Handy–Bessis bounds for the potential 2/r + 0.25r² (two dimensions, ℓ = 0)

A particle in two dimensions has H = ½p² + V(r), with V = 2/r + 0.25r² and ħ = m = 1. Its angular momentum is ℓ = 0. Bound the lowest level of this sector, E₀.

Bounds, including derived ones, are rounded outwards (lower ones down, upper ones up). Widths and widening factors come from the printed numbers.

The reduced radial function u obeys −0.5u″ + Uu = Eu, with U = −0.125r⁻² + 2r⁻¹ + 0.25r², and vanishes at the origin like √r. The lowest state has no node, so μₜ = ∫rᵗ Gu dr, with G = √r, are the moments of a positive measure. For a test function Gh, (H − E)Gh = GR with
  R = −0.5h″ − 0.5r⁻¹h′ + (0.25r² + 2r⁻¹ − E)h.
At E = E₀, ∫GRu dr = 0. Taking h = rᵗ gives
  0.25μₜ₊₂ − Eμₜ + 2μₜ₋₁ − 0.5t²μₜ₋₂ = 0
With μ₀ = 1, in terms of E, μ₁ and μ₋₁,
  μ₂ = 4E − 8μ₋₁
  μ₃ = −8 + 4Eμ₁ + 2μ₋₁
  μ₄ = 8 + 16E² − 8μ₁ − 32Eμ₋₁
  μ₅ = −64E + 18μ₁ + 16E²μ₁ + 64μ₋₁ + 8Eμ₋₁

Their Hankel matrix must be positive, also when weighted by r⁻¹. For instance,
  μ₂ − μ₁² = 4E − 8μ₋₁ − μ₁² ≥ 0
  μ₁μ₃ − μ₂² = −16E² − 8μ₁ + 64Eμ₋₁ + 4Eμ₁² + 2μ₁μ₋₁ − 64μ₋₁² ≥ 0
Where that fails, some h has R > 0, which the integral above forbids at E₀. At E = 1.8,
  h = r² + 100r + 500
  h′ = 2r + 100
  h″ = 2
  R = 0.25r⁴ + 25r³ + 123.2r² − 178r − 702 + 950r⁻¹
R is positive for r > 0, with minimum 26 at r ≈ 1.56. As h > 0 too, the local energy E + R/h exceeds E, and E₀ > 1.8 (Barta).
At E = 2.7,
  h = r⁶ + 3000r⁵ − 33000r⁴ + 117000r³ − 107000r² − 90000r − 5000
  h′ = 6r⁵ + 15000r⁴ − 132000r³ + 351000r² − 214000r − 90000
  h″ = 30r⁴ + 60000r³ − 396000r² + 702000r − 214000
  R = 0.25r⁸ + 750r⁷ − 8252.7r⁶ + 21152r⁵ + 68332r⁴ − 441900r³ + 785650r² − 497500r + 47500 + 35000r⁻¹
R is positive for r > 0, with minimum 880 at r ≈ 2.62. Here h changes sign at r ≈ 3.31. Kept only where h < 0, so that hR < 0, the test function is a trial state of energy below E, so E₀ < 2.7.
The table has the best bounds found as more moments are used, each with an exactly checked h. Diagonalization guides the search for E. The interval's width is relative to the first excitation energy in this sector, E₁ − E₀ ≈ 1.27.

moments up to | matrix size | E₀ | width | seconds
r² | 2 | ≥ 1.88 | — | 0.03
r⁴ | 3 | ≥ 1.97 | — | 0.04
r⁶ | 4 | [2.23, 3.19] | 0.76 | 0.05
r⁸ | 5 | [2.43, 2.67] | 0.19 | 0.05
r¹⁰ | 6 | [2.440, 2.501] | 0.048 | 0.06
r¹² | 7 | [2.481, 2.497] | 0.013 | 0.07
r¹⁴ | 8 | [2.4857, 2.4882] | 0.0020 | 0.09
r¹⁶ | 9 | [2.48639, 2.48698] | 4.6×10⁻⁴ | 0.1
r²⁰ | 11 | [2.486860, 2.486881] | 1.7×10⁻⁵ | 0.1
r²⁴ | 13 | [2.48687139, 2.4868722] | 6.4×10⁻⁷ | 0.2
r²⁸ | 15 | [2.48687151, 2.48687153] | 1.6×10⁻⁸ | 0.3

With moments up to r¹⁰: leaving out the matrix weighted by r⁻¹ widens the interval to [2.34, 3.63], by a factor of 21. Any positive factor may multiply both the measure and the test function, which changes the recursion. With moments up to r¹⁰, and factors scaled to the diagonalized state's size:

factor | E₀ | width
exp(−0.2r) | [2.462, 2.499] | 0.029
exp(−0.6r) | [2.476, 2.514] | 0.030
exp(−1.4r) | [2.470, 2.4914] | 0.017
exp(−0.06r²) | [2.475, 2.493] | 0.014
exp(−0.14r²) | [2.4850, 2.4906] | 0.0044
exp(−0.3r²) | [2.486848, 2.486880] | 2.5×10⁻⁵

With the factor exp(−0.3r²),
  R = −0.5h″ + (0.6r − 0.5r⁻¹)h′ + (0.07r² + 0.6 + 2r⁻¹ − E)h
  0.07μₜ₊₂ + [0.6(t + 1) − E]μₜ + 2μₜ₋₁ − 0.5t²μₜ₋₂ = 0
At E = 2.46,
  h = r⁴ − 20r³ + 110r² + 60r + 36
  h′ = 4r³ − 60r² + 220r + 60
  h″ = 12r² − 120r + 220
  R = 0.07r⁶ − 1.4r⁵ + 8.24r⁴ + 7.4r³ − 118.08r² + 234.4r − 166.96 + 42r⁻¹
R is positive for r > 0, with minimum 1.0 at r ≈ 1.91. Also h > 0, so E₀ > 2.46.
At E = 2.496,
  h = r⁴ − 22r² − 26r − 6
  h′ = 4r³ − 44r − 26
  h″ = 12r² − 44
  R = 0.07r⁶ − 1.036r⁴ + 0.18r³ + 6.892r² − 10.304r + 3.376 + r⁻¹
R is positive for r > 0, with minimum 0.10 at r ≈ 2.21. Here h changes sign at r ≈ 5.22, so E₀ < 2.496.

moments up to | E₀ with this factor | width | seconds
r² | ≥ 1.83 | — | 0.03
r⁴ | [2.40, 3.11] | 0.56 | 0.04
r⁶ | [2.467, 2.494] | 0.021 | 0.05
r⁸ | [2.48662, 2.4877] | 8.5×10⁻⁴ | 0.05
r¹⁰ | [2.486848, 2.486880] | 2.5×10⁻⁵ | 0.07
r¹² | [2.48687131, 2.48687198] | 5.3×10⁻⁷ | 0.08
r¹⁴ | [2.48687151, 2.48687154] | 2.4×10⁻⁸ | 0.08

Together, these bounds put E₀ in [2.48687151, 2.48687153]. E₀ is concave in the coefficient of r⁻¹ in V, with slope ⟨r⁻¹⟩. The same method gives E₀ ≥ 2.4225689 at 1.9 and E₀ ≥ 2.5500488 at 2.1. The chords to E₀ ≤ 2.48687153 at 2 put ⟨r⁻¹⟩ in [0.631, 0.644], and diagonalization gives 0.637.

Let E* be the lowest level for ℓ = 1. With test functions r^(3/2) exp(−0.3r²) h,
  R = −0.5h″ + (0.6r − 1.5r⁻¹)h′ + (0.07r² + 1.2 + 2r⁻¹ − E)h
  0.07μₜ₊₂ + [0.6(t + 2) − E]μₜ + 2μₜ₋₁ − 0.5t(t + 2)μₜ₋₂ = 0
  μ₂ = (−120 + 100E − 200μ₋₁)/7
  μ₃ = (−200 − 180μ₁ + 100Eμ₁ + 150μ₋₁)/7
  μ₄ = (31600 − 36000E + 10000E² − 1400μ₁ + 48000μ₋₁ − 20000Eμ₋₁)/49
At E = 2.7,
  h = r⁴ − 12.6r³ + 32r² + 66r + 66.2
  h′ = 4r³ − 37.8r² + 64r + 66
  h″ = 12r² − 75.6r + 64
  R = 0.07r⁶ − 0.882r⁵ + 3.14r⁴ + 2.84r³ − 42.166r² + 99.1r − 95.3 + 33.4r⁻¹
R is positive for r > 0, with minimum 0.097 at r ≈ 2.21. Also h > 0, so E* > 2.7.
At E = 2.8,
  h = r² − 7r
  h′ = 2r − 7
  h″ = 2
  R = 0.07r⁴ − 0.49r³ − 0.4r² + 9r − 18 + 10.5r⁻¹
R is positive for r > 0, with minimum 0.22 at r ≈ 1.32. Here h changes sign at r ≈ 7.00, so E* < 2.8.
Moments up to r¹⁴ put E* in [2.70251899, 2.70251901], and E* − E₀ in [0.21564746, 0.21564750].